Thermal magnetization of the spin-½ transverse-field Ising antiferromagnet on the CdSO₄ net with two types of bond at T = 6

The infinite CdSO₄ net has sites A and B in each cell (x,y,z). With a bare letter meaning cell 0, the bonds of type 1 are the translates of A–A(0,1,0), A–B and A–B(0,0,−1); those of type 2 are the translates of B–B(1,0,0). Each site has Pauli matrices X, Y, Z, and H is the sum of XᵢXⱼ over bonds of type 1, (1/4) XᵢXⱼ over bonds of type 2 and −(1/2) Zᵢ over sites. Bound ⟨Z₁⟩, where spin 1 is on A, in any equilibrium state at temperature T = 6 that has all of H's symmetries.

Bounds are rounded outwards (lower ones down, upper ones up), and the gaps between them come from the printed numbers.

In equilibrium no local operator a can lower the free energy, which gives the energy–entropy balance ⟨a†[H,a]⟩/T ≥ ⟨a†a⟩ ln(⟨a†a⟩/⟨aa†⟩). The right side is convex, and so at least its tangent (1 + t)⟨a†a⟩ − c⟨aa†⟩ whenever c ≥ eᵗ.

Number the nearby sites 2 = A(0,1,0), 3 = A(0,−1,0), 4 = B, 5 = B(0,0,−1), 6 = A(0,2,0), 7 = B(0,1,0), 8 = B(0,1,−1). Then [H, X₁] = −iY₁ and [H, Z₁] = −2iY₁X₂ − 2iY₁X₃ − 2iY₁X₄ − 2iY₁X₅, and so on. Symmetry, with complex conjugation, reduces the averages needed below to m₁ = ⟨Z₁⟩, m₂ = ⟨X₁X₂⟩ and m₃ = ⟨X₁X₄⟩. Each inequality is scaled to whole numbers.

For a lower bound:
a = X₁X₂ has ⟨a†a⟩ = 1, ⟨aa†⟩ = 1 and ⟨a†[H,a]⟩ = 2m₁, and with t = 0, c = 1 gives m₁ ≥ 0.
So m₁ ≥ 0.

For an upper bound:
a = X₂ − iY₂ has ⟨a†a⟩ = 2 + 2m₁, ⟨aa†⟩ = 2 − 2m₁ and ⟨a†[H,a]⟩ = 2 + 2m₁ − 4m₂ − 4m₃, and with t = 1/2, c = 5/3 gives 1 − 9m₁ − m₂ − m₃ ≥ 0.
As no m exceeds 1 in size, m₁ ≤ 1/3.

Imposing this for every a on k connected sites, at 12 equally spaced t up to ±0.6875, with stationarity and positive density matrices on k + 1 sites, is a semidefinite program. Gaps are relative to the last interval's midpoint, 0.0845.
k | shapes of k sites | unknown averages | m₁ ≥ | m₁ ≤ | gap | time
1 | 2 | 11 | 0.034 | 0.175 | 167% | 0.09 s
2 | 3 | 63 | 0.057 | 0.121 | 76% | 0.3 s
3 | 6 | 521 | 0.064 | 0.105 | 49% | 7 s

At k = 3, the range is [−0.889, 0.889] without the balance inequalities, [0.064, 0.164] with only the negative t, [0.056, 0.105] with only the positive t, and [0.058, 0.108] with four t up to ±0.5625. Leaving out stationarity gives [0.061, 0.107]. At other temperatures, with the t spaced to suit, it is [0.019, 0.023] at T = 24, [0.036, 0.047] at T = 12, [0.095, 0.239] at T = 3 and [0.106, 0.460] at T = 3/2.